Two-mode Dicke model of 10 + 10 qubits with a direct dipole coupling

Qubits with Pauli matrices X, Y, Z form groups of N = 10 and 10, and Σₛ sums over group s. They couple to two untruncated modes through q = a + a†, q′ = b + b† and yₛ = ΣₛXᵢ/√Nₛ. In units of a's quantum,
H = a†a + b†b + 0.5Σ₁Zᵢ + 0.75Σ₂Zᵢ + 0.25qy₁ + 0.6qy₂ − 0.4q′y₁ + 0.2q′y₂ + 0.1y₁y₂.
Enclose the ground energy E over all spin sectors, and ⟨q²⟩.

Bounds are rounded outwards (lower ones down, upper ones up), and product states' energies are rounded up. Gaps come from the printed numbers.

With |A|² = A†A, a†a = |a − a†|²/4 + q²/4 − 1/2, so the commuting coordinates x = (q, q′, y₁, y₂) have the potential xᵀKx/4, with K = [1, 0, 0.5, 1.2; 0, 1, −0.8, 0.4; 0.5, −0.8, 0, 0.2; 1.2, 0.4, 0.2, 0]. The qubits' splittings are Δ = 1, 1.5. If each group were an oscillator (Holstein–Primakoff), the squared frequencies would be the eigenvalues of diag(1, 1, 1, 1.5)(K + diag(0, 0, 1, 1.5)), so z⁴ − 5.25z³ + 6.4z² − 0.1055z − 0.0261 = 0 and z ≈ −0.0551, 0.0753, 1.88, 3.35. A negative root means that ⟨X⟩ = 0 is unstable at large N, so there is no estimate. A product state with ⟨X⟩ = 0.237, 0.412, and each mode in its best Gaussian state, gives E ≤ −12.534. Ritz's method on 18513 permutation-symmetric states about ⟨X⟩ = 0 gives E ≤ −12.940, a gain of C ≈ 0.406.

From below, subtract |A|²/4 for one operator A on each mode and each qubit, as if the ground state were a Gaussian in x.
For a: A = (a − a†) + 0.67q − 0.01q′ + 0.3y₁ + 0.63y₂. Its commutator leaves (0.67 − 1)/2 = −0.165.
For b: A = (b − b†) − 0.01q + 0.86q′ − 0.48y₁ + 0.21y₂. Its commutator leaves (0.86 − 1)/2 = −0.07.
For a qubit of group 1: A = −icY + 1.05(X − y₁/√10) + (0.28q − 0.44q′ + 0.86y₁ + 0.05y₂)/√10. Its own X has the weight 1.05 + (0.86 − 1.05)/10 = 1.031, so c = 1/1.031 ≈ 0.96993 makes the commutator supply 0.5Z. In the sum over the group, Σ(X − y/√N)² = N − y² and its cross terms cancel, so the group costs 10(c² + 1.05²)/4 ≤ 5.109.
For a qubit of group 2: A = −icY + 1.31(X − y₂/√10) + (0.67q + 0.22q′ + 0.05y₁ + 1.11y₂)/√10. Its own X has the weight 1.31 + (1.11 − 1.31)/10 = 1.29, so c = 1.5/1.29 ≈ 1.1628, and the cost is 10(c² + 1.31²)/4 ≤ 7.671.
Let W's rows be the linear forms in x that end each A. What is left of K is
K + diag(0, 0, 1.05², 1.31²) − WᵀW = [0.0237, −0.0089, 0.0199, 0.0223; −0.0089, 0.0183, −0.0168, 0.0035; 0.0199, −0.0168, 0.04, 0.0133; 0.0223, 0.0035, 0.0133, 0.0405].
That is positive semidefinite, with the nonzero pivots 0.024, 0.015, 0.017, 0.0099, so E ≥ −0.165 − 0.07 − 5.109 − 7.671 = −13.015.

With more digits, and with parts of W left out:
restriction | lower bound | gap/C | time
no x in the modes' A (adiabatic) | −13.538 | 1.5 | 20 ms
W diagonal | −14.227 | 3.2 | 20 ms
no q or q′ in the qubits' A | −13.391 | 1.1 | 20 ms
no y in the modes' A | −13.248 | 0.76 | 20 ms
no restriction | −12.980 | 0.099 | 20 ms

Re-optimized squares give H + 0.05q² ≥ −12.832 and H − 0.01q² ≥ −13.035. Subtracting E ≤ −12.94 and dividing shows 2.16 ≤ ⟨q²⟩ ≤ 9.5 in the ground state, where a's vacuum has 1.

With one thing changed, and C taken afresh in each row:
change | product state's ⟨X⟩ | its energy | oscillator estimate | E | gap/C
mode–qubit couplings × 0.25 | 0, 0 | −12.500000 | −12.521117 | [−12.521079, −12.521062] | 8.1e-4
× 0.5 | 0, 0 | −12.50000 | −12.57701 | [−12.57656, −12.57634] | 0.0029
× 0.75 | 0, 0 | −12.5000 | −12.6935 | [−12.6900, −12.6879] | 0.011
× 1.5 | 0.912, 0.928 | −18.579 | unstable | [−18.858, −18.633] | 4.2
× 2 | 0.975, 0.979 | −30.826 | unstable | [−31.000, −30.843] | 9.2
each N × 4 | 0.237, 0.412 | −50.137 | unstable | [−50.617, −50.532] | 0.22
each N × 20 | 0.237, 0.412 | −250.688 | unstable | [−251.177, −251.041] | 0.39